Raising a 2-RDM bound without knowing the answer: 7 electrons in 6 orbitals of the radical cation of fulminic acid with its C–N bond stretched to 1.30 Å

CHNO⁺, the radical cation of fulminic acid (SMILES C#[N+][O-]), with its C–N bond stretched from 1.18 to 1.30 Å. It lies along z. Bond lengths in Å: N–O 1.14. We keep 7 electrons in 6 localized ROHF/cc-pVDZ orbitals of the doublet, and freeze the other 14. Filled in the mean field: 1 = σ(C–N), 2 = πy(N–O), 3 = px(O). Half filled: 4 = py(C) − py(O). Empty: 5 = πx*(C–N–O), 6 = σ*(C–N).

H = Σ h_pq E_pq + ½ Σ (pq|rs)(E_pq E_rs − δ_qr E_ps), where E_pq = a_p†a_q + b_p†b_q, and a and b annihilate up and down electrons. Our bounds are for this finite model, defined by these rounded integrals, with h_pq = h_qp, (pq|rs) = (qp|rs) = (rs|pq) and all others zero. All energies are in millihartree.
h11 = −4339, h22 = −3858, h33 = −3762, h44 = −3439, h55 = −3208, h66 = −2866, h16 = 373, h24 = 179, h35 = −68
(11|11) = 807, (11|22) = 519, (11|33) = 336, (11|44) = 409, (11|55) = 540, (11|66) = 744, (22|22) = 550, (22|33) = 474, (22|44) = 471, (22|55) = 462, (22|66) = 491, (33|33) = 715, (33|44) = 543, (33|55) = 408, (33|66) = 324, (44|44) = 530, (44|55) = 404, (44|66) = 400, (55|55) = 514, (55|66) = 547, (66|66) = 752
(12|12) = 54, (13|13) = 3, (14|14) = 34, (15|15) = 32, (16|16) = 164, (23|23) = 14, (24|24) = 136, (25|25) = 13, (26|26) = 24, (34|34) = 23, (35|35) = 88, (36|36) = 4, (45|45) = 9, (46|46) = 17, (56|56) = 45
(11|16) = −69, (11|24) = 128, (11|35) = −80, (22|16) = −95, (22|24) = −4, (22|35) = 4, (33|16) = −52, (33|24) = −153, (33|35) = 143, (44|16) = −27, (44|24) = −98, (44|35) = 72, (55|16) = −44, (55|24) = 41, (55|35) = −40, (66|16) = −23, (66|24) = 124, (66|35) = −87
(12|14) = 40, (12|26) = −18, (12|46) = −3, (13|15) = −8, (14|26) = −7, (14|46) = 4, (15|36) = 2, (15|56) = −13, (16|24) = −1, (16|35) = −2, (23|25) = −2, (23|34) = −15, (23|45) = −9, (24|35) = −88, (25|34) = −7, (25|45) = 4, (26|46) = 17, (34|45) = 8, (36|56) = −13

We want a good lower bound on the energy E of the lowest doublet, and will compare with a trial state only at the end. The variational 2-RDM (two-electron reduced density matrix) lower bound, or bootstrap, is a semidefinite program. Its unknowns are the one- and two-body moments (expectation values), and it minimizes ⟨H⟩ under conditions that the true state meets. The moments that it finds, the minimizer, need not be those of any state. They can be taken real, and averaged over spin rotations and the changes of orbitals' signs that leave H unchanged. For an open shell, averaging over rotations makes the program smaller but the bound weaker. We start with the sum rules ⟨N⟩ = 7, ⟨E_pq N⟩ = 7⟨E_pq⟩ and ⟨S²⟩ = ¾, and with ⟨O†O⟩ ≥ 0 for every O that removes two electrons (the P condition), adds two (Q) or moves one (G). At each step we try further conditions, going on to larger ones, up to a limit, if none gains much. We shortlist them by their results, and from that list keep the cheapest that gains at least half as much as the best.

For orbital 1, say, α1 = a1†a1, β1 = b1†b1, α1′ = 1 − α1, n1 = E11, m1 = 2 − n1, q1 = n1 − 1, S1 is its spin, and s1 projects on single occupation. Numbers are computed in floating point unless they are called proved. Proved bounds are rounded outwards. Unproved energies and gains can be off by 1 in their last digit, as we round them so that they add up. Working uses the printed numbers, an expectation value given without working uses the unrounded moments, and a 0 may be a small number rounded.

Step 1. P, Q and G give −17501.014. We show a few of the moments, rounded, in units of 10⁻⁴.
moment | meaning | minimizer
n5 | electrons in πx*(C–N–O) | 628
m3 | holes in px(O) | 617
m2 | holes in πy(N–O) | 443
m3n5 | holes in px(O) times electrons in πx*(C–N–O) | 784
m2q4 | holes in πy(N–O) times excess electrons in orbital 4 | 438
m2n5 | holes in πy(N–O) times electrons in πx*(C–N–O) | 401
S3·S5 | spin correlation of px(O) and πx*(C–N–O) | −338
S2·S3 | spin correlation of πy(N–O) and px(O) | −72
S2·S5 | spin correlation of πy(N–O) and πx*(C–N–O) | 56
E42E53 | electrons from πy(N–O) to orbital 4 and from px(O) to πx*(C–N–O) | 2517
E53² | a pair from px(O) to πx*(C–N–O) | −1559
E53 | an electron from px(O) to πx*(C–N–O) | −1507

Erdahl's T1 condition is ⟨O†O + OO†⟩ ≥ 0 for any sum O of products of three annihilators. The three-body terms cancel. T2 is like T1, but for products of a creator followed by two annihilators. The negative eigenvalues of the whole T1 matrix, over spin orbitals, add up to −540 in those units, with most weight on products of the orbitals 156 (10%), 135 (10%), 355 (9%) and 235 (9%). Those of T2 add up to −2522, led by 5†35 (5%), 3†25 (4%), 6†35 (4%) and 3†35 (3%).

To find the numbered tests, we scan thousands of simple inequalities at the minimizer, and pick a few that it breaks, favouring short ones with a large estimated gain.

(1) X = α3′ + β5 + α6 − α5 − β6 takes integer values, so X(X − 1) ≥ 0.
⟨½X(X − 1)⟩ = ⟨α5 + β6 − α3′α5 + α3′β5 + α3′α6 − α3′β6 − α5β5 − α5α6 + β5α6 + α5β6 − β5β6 − α6β6⟩ = 314 + 43 − 309 + 83 + 10 − 1 − 96 − 22 + 14 + 14 − 22 − 42 = −14, which is impossible.

(2) The spin of πx*(C–N–O) can couple to σ*(C–N) only while that holds one electron, and S5·S6 is −¾ in a singlet and ¼ in a triplet. So S5·S6 ≤ ¼ s6.
⟨¼ s6 − S5·S6⟩ = ¼(1) − 12 = −11.75, which is impossible.

Three sets in braces give the orbitals for each of O's three factors. Doublet or quartet limits O to that spin. We can ask that a few orbitals have a positive reduced density matrix, with only the electron numbers and spins that the other orbitals can complete. Its higher moments are new unknowns, shared with any other condition on those orbitals. A triangle inequality says that the probabilities of an occupation pattern on three spin orbitals and of its opposite have a nonnegative sum.
A condition's cost is its number of Lagrange multipliers: one for an equation or inequality, and r(r + 1)/2 for each spin block with r rows, which makes 2034 for P, Q and G. Its least eigenvalue is that of its matrix at the current minimizer, in the moments' units, with a row for each distinct product of operators. Its gain is the rise in the bound when we add it and solve again. A density matrix has a row for each allowed state. Higher moments are chosen to make the least eigenvalue as large as possible, even where kept conditions share them.
To search for good orbitals for a type of condition, we estimate the gains of many choices, solve with up to three of the most promising, and list the best. Other candidates may just take the orbitals of a numbered test. In all we solve with 18 conditions, and list 10.
condition | cost | least eigenvalue | gain
density matrix of {3,5} | 15 | −1.9 | 0.065
density matrix of {5,6} | 15 | −5.9 | 0.063
doublet T2 on {2,3,4,5}†{1}{1,6} | 78 | −20 | 0.636
T2 on {2,3,4}†{1,6}{1,6} | 84 | −23 | 0.565
density matrix of {3,5,6} | 104 | −1.7 | 0.488
(1) for every choice of orbitals | 120 | – | 0.122
quartet T2 on {3,5,6}†{1,5,6}{3,5,6} | 171 | −22 | 0.624
T1 on {1}{2,5,6}{1,2,4,5,6} | 192 | −21 | 1.036
density matrices of all pairs | 225 | −5.9 | 0.321
all triangle inequalities | 440 | −8.6 | 0.251
We keep doublet T2 on {2,3,4,5}†{1}{1,6}, and the bound rises to −17500.378.

Step 2. From here on we mostly pick moments that have changed a lot, or that a test below depends on.
moment | meaning | last minimizer | minimizer
m1 | holes in σ(C–N) | 86 | 82
m2 | holes in πy(N–O) | 443 | 436
S3·S6 | spin correlation of px(O) and σ*(C–N) | −12 | 0
S5·S6 | spin correlation of πx*(C–N–O) and σ*(C–N) | 12 | 1
E53 | an electron from px(O) to πx*(C–N–O) | −1507 | −1508

The negative eigenvalues of T1 add up to −276, led by 255 (14%), 355 (12%), 345 (10%) and 126 (7%). Those of T2 add up to −1596, led by 3†25 (7%), 5†35 (6%), 3†35 (4%) and 5†16 (4%).

T2′ extends T2 by letting each of its two squares add its own single annihilators, on any of the same orbitals, to O.
(3) This tests the amplitude for moving an electron from σ(C–N) to σ*(C–N) with the T2′ operators u = b1†a1b6 and v = α2′a1, writing (u,v) for ⟨u†v + vu†⟩.
(u,u) = ⟨α1β1′β6 + α1′β1β6′⟩ = ⟨α1′ − α1′β1′ − α1′β6 + β1′β6⟩ = 41 − 41 − 39 + 39 = 0
(v,v) = ⟨α1α2′ + α1′α2′⟩ = ⟨α2′⟩ = 218
(u,v) = ⟨−b6†b1α2′⟩ = 26
For O = 12u − v, (O,O) = 144(0) + 218 − 24(26) = −406, which is impossible.

(4) W = 2 S1·S2 − S1·S3 vanishes unless σ(C–N) has an unpaired electron. If only orbital 2 has one too, W ≥ −3/2, and if only 3 has, W ≥ −¼. If both have, W is ¼ in the quartet and −¼ ± ½√7 in the doublets. So, rounding down, W ≥ −(13/8) s1.
⟨(13/8) s1 + 2 S1·S2 − S1·S3⟩ = (13/8)(0) + 2(−4) − 2 = −10, which is impossible.

Braces limit O to some orbitals.
We solve with 19 conditions, and list 11.
condition | cost | least eigenvalue | gain
(4) alone | 1 | – | 0.053
(3) alone | 1 | – | 0.161
T1 on {1,2,6} | 37 | −6.2 | 0.156
quartet T2 on {1,2,4,6}†{1,6}{2,6} | 78 | −4.6 | 0.277
density matrix of {1,2,6} | 104 | −1.0 | 0.636
density matrix of {1,5,6} | 104 | −0.79 | 0.657
(4) for every choice of orbitals | 120 | – | 0.075
T1 on {1}{2,5,6}{1,2,4,5,6} | 192 | −7.2 | 0.433
all triangle inequalities | 440 | −3.1 | 0.133
T1 on {5,6}{1,2,5}{1,2,4,6} | 480 | −10 | 0.593
T2 on {2,3,4,5}†{3}{2,3,4,5} | 484 | −37 | 0.423
We keep the density matrix of {1,5,6}, and the bound rises to −17499.721.

Step 3.
moment | meaning | last minimizer | minimizer
m1q4 | holes in σ(C–N) times excess electrons in orbital 4 | 18 | 41
n5n6 | electrons in πx*(C–N–O) times electrons in σ*(C–N) | 47 | 19
S1·S4 | spin correlation of σ(C–N) and orbital 4 | 0 | 5
S4·S6 | spin correlation of orbital 4 and σ*(C–N) | 0 | 4
E53² | a pair from px(O) to πx*(C–N–O) | −1551 | −1576

The negative eigenvalues of T1 add up to −241, led by 235 (16%), 355 (16%), 255 (15%) and 146 (12%). Those of T2 add up to −1066, led by 3†25 (9%), 5†35 (9%), 3†35 (6%) and 2†35 (4%).

(5) While orbital 4 holds one electron, the other orbitals have spin 0 or 1, to make ½ in all. Then S4·S = ½(S² + S4² − (S − S4)²) is ¾ or −¼. So S4·S ≤ ¾ s4.
⟨S4·S⟩ = ⟨¾ s4 + S1·S4 + S2·S4 + S3·S4 + S4·S5 + S4·S6⟩ = ¾(9574) + 5 + (−9) + 43 + (−34) + 4 = 7189.5
⟨¾ s4 − S4·S⟩ = ¾(9574) − 7189.5 = −9, which is impossible.

We solve with 11 conditions, and list 8.
condition | cost | least eigenvalue | gain
(5) for every choice of orbitals | 6 | – | 0.063
T1 on {2,4}{3,5}{3,5} | 39 | −28 | 0.290
density matrix of {1,2,6} | 104 | −0.67 | 0.221
T2′ on {2,4}†{3,5}{3,5} | 139 | −31 | 0.327
quartet T2 on {2,3,4,5} | 300 | −21 | 0.399
all triangle inequalities | 440 | −5.6 | 0.079
T2 on {2,3,4,5}†{3,5}{2,3,5} | 606 | −34 | 0.427
density matrix of {2,3,4,5} | 846 | −1.9 | 1.138
We keep the density matrix of {2,3,4,5}, and the bound rises to −17498.583.

Step 4. The unit is now 10⁻⁵.
moment | meaning | last minimizer | minimizer
n6 | electrons in σ*(C–N) | 773 | 751
S2·S3 | spin correlation of πy(N–O) and px(O) | −636 | −232
S3·S4 | spin correlation of px(O) and orbital 4 | 429 | 85
E42 | an electron from πy(N–O) to orbital 4 | −11256 | −11372
E61E35 | electrons from σ(C–N) to σ*(C–N) and from πx*(C–N–O) to px(O) | −66 | −133

The negative eigenvalues of T1 add up to −423, led by 126 (21%), 116 (19%), 146 (16%) and 166 (12%). Those of T2 add up to −2220, led by 6†16 (15%), 1†16 (9%), 6†35 (6%) and 6†26 (5%).

(6) This tests the amplitude for moving an electron from σ(C–N) to σ*(C–N) with the T2 operators u = b6†a1a6, v = b2†a2a6 and w = b5†a3a6.
(u,u) = ⟨α1α6β6′ + α1′α6′β6⟩ = ⟨α6 − α1′α6 + α1′β6 − α6β6⟩ = 376 − 368 + 363 − 369 = 2
(v,v) = ⟨α2β2′α6 + α2′β2α6′⟩ = ⟨α2′ − α2′β2′ − α2′α6 + β2′α6⟩ = 2164 − 27 − 79 + 87 = 2145
(w,w) = ⟨α3β5′α6 + α3′β5α6′⟩ = ⟨α6 + α3′β5 − α3′α6 − β5α6⟩ = 376 + 730 − 15 − 41 = 1050
(u,v) = ⟨−a2†b6†b2a1⟩ = −168
(u,w) = ⟨−a3†b6†b5a1⟩ = 75
(v,w) = ⟨−a2†b5†b2a3⟩ = −77
For O = 17u + v − w, (O,O) = 289(2) + 2145 + 1050 + 34(−168) − 34(75) − 2(−77) = −4335, which is impossible.

We solve with 17 conditions, and list 11.
condition | cost | least eigenvalue | gain
(6) alone | 1 | – | 0.086
(6) with any coefficients | 6 | −16 | 0.092
density matrix of {1,2,6} | 104 | −5.0 | 0.199
T2 on {1,6}†{1,6}{2,4} | 172 | −46 | 0.201
quartet T2 on {2,6}†{1,4,5,6}{2,4,5,6} | 210 | −19 | 0.106
T1 on {6}{1,2,4,5}{1,2,5,6} | 211 | −40 | 0.220
T2 on {2,3,4,5}†{3,5}{2,3,5} | 606 | 3.1 | 0.000
T2 on {2,4,5,6}†{6}{1,2,3,4} | 664 | −29 | 0.209
T2′ on {2,4,6}†{1,2,4}{1,2,4} | 675 | −46 | 0.260
quartet T2 on {2,4,5,6}†{1,3,4,5,6}{2,3,4,5,6} | 1830 | −30 | 0.216
all of T1 | 2695 | −49 | 0.355
The last addition has cut the gain of T2 on {2,3,4,5}†{3,5}{2,3,5} from 0.427 to 0.000. We keep the density matrix of {1,2,6}, and the bound rises to −17498.384.

Step 5.
moment | meaning | last minimizer | minimizer
m1m2 | holes in σ(C–N) times holes in πy(N–O) | 303 | 99
m2n6 | holes in πy(N–O) times electrons in σ*(C–N) | 332 | 137
E42m1 | an electron from πy(N–O) to orbital 4, times holes in σ(C–N) | −163 | −96
E61E53 | electrons from σ(C–N) to σ*(C–N) and from px(O) to πx*(C–N–O) | 1380 | 2294
E62E46 | electrons from πy(N–O) to σ*(C–N) and from σ*(C–N) to orbital 4 | 77 | 18

The negative eigenvalues of T2 add up to −1474, led by 6†16 (12%), 1†16 (8%), 1†14 (6%) and 6†46 (5%).

(7) This tests the amplitude for moving an electron from πy(N–O) to orbital 4 with the T2 operators u = b1†a1b2, v = b1†a1b4, w = b6†b2a6 and x = b6†b4a6.
(u,u) = ⟨α1β1′β2 + α1′β1β2′⟩ = ⟨β1′ − α1′β1′ + α1′β2′ − β1′β2′⟩ = 387 − 376 + 29 − 21 = 19
(v,v) = ⟨α1β1′β4 + α1′β1β4′⟩ = ⟨α1′ − α1′β1′ − α1′β4 + β1′β4⟩ = 387 − 376 − 223 + 219 = 7
(w,w) = ⟨β2α6β6′ + β2′α6′β6⟩ = ⟨α6 − β2′α6 + β2′β6 − α6β6⟩ = 372 − 36 + 33 − 361 = 8
(x,x) = ⟨β4α6β6′ + β4′α6′β6⟩ = ⟨β6 + β4α6 − β4β6 − α6β6⟩ = 372 + 195 − 202 − 361 = 4
(u,v) = ⟨−b4†b2α1′ + b4†b2β1′⟩ = −(−12) + (−36) = −24
(u,w) = ⟨a1†b6†b1a6⟩ = 6
(u,x) = 0
(v,w) = 0
(v,x) = ⟨a1†b6†b1a6⟩ = 6
(w,x) = ⟨b4†b2α6 − b4†b2β6⟩ = −40 − (−25) = −15
For O = u + v − w − x, (O,O) = 19 + 7 + 8 + 4 + 2(−24) − 2(6) − 2(0) − 2(0) − 2(6) + 2(−15) = −64, which is impossible.

We solve with 6 conditions, and list 5.
condition | cost | least eigenvalue | gain
(7) alone | 1 | – | 0.044
doublet T2 on {1,6}†{1,6}{2,4} | 136 | −49 | 0.107
T2 on {1,6}†{1,6}{2,4} | 172 | −49 | 0.114
density matrix of {1,2,4,6} | 846 | −1.6 | 0.288
quartet T2 on {2,4,5,6}†{1,3,4,5,6}{2,3,4,5,6} | 1830 | −16 | 0.092
We keep the density matrix of {1,2,4,6}, and the bound rises to −17498.096.

We stop here, as the conditions' gains have become small next to their total so far.

How much is still missing? The bound has risen by 2.918, while the sum of T2's negative eigenvalues, in units of 10⁻⁴, has gone from −2522 to −61. But that sum can't see what T2 itself misses, so a small one doesn't mean a small gap. To know, we need an upper bound.
A configuration lists the number of electrons in each orbital. The upper bound comes from a trial state, here the lowest doublet eigenvector, at −17497.912. Its main configurations, with their weights rounded down, are 222100 93.8%, 211210 3.1%, 221110 1.0%, 212200 0.86%, 220120 0.56%, 022102 0.31%. So the gap was 3.102 and is now 0.184, with 94% of it closed.

These five additions cost 1978. Leaving out each addition in turn would lose 0.000, 0.074, 0.978, 0.000 and 0.288. So the density matrix of {1,2,6}, for one, could now be dropped. For comparison, P, Q and G would leave 0.969 with all of T1 at a cost of 2695, or 0.047 with all of T2′ at a cost of 30201.

For the member of the multiplet with Sz = S, which S₊ annihilates, instead of the average over rotations, P, Q and G alone would cost 5772 and leave an energy gap of 1.465.

For the conditions that we kept, the Lagrange multipliers write H as a constant plus terms with nonnegative expectation values (a sum-of-squares certificate, too long to print). Rounding them and the trial state, checking in exact arithmetic and rounding the result outwards proves −17498.097 ≤ E ≤ −17497.911.
Evaluating the certificate in the trial state shows where the remaining gap is, rounded so as to add up: 0.011 in P, 0.006 in Q, 0.056 in G, 0.013 in the density matrix of {1,5,6}, 0.063 in the density matrix of {2,3,4,5}, 0.001 in the density matrix of {1,2,6} and 0.034 in the density matrix of {1,2,4,6}. The other condition has under 0.001.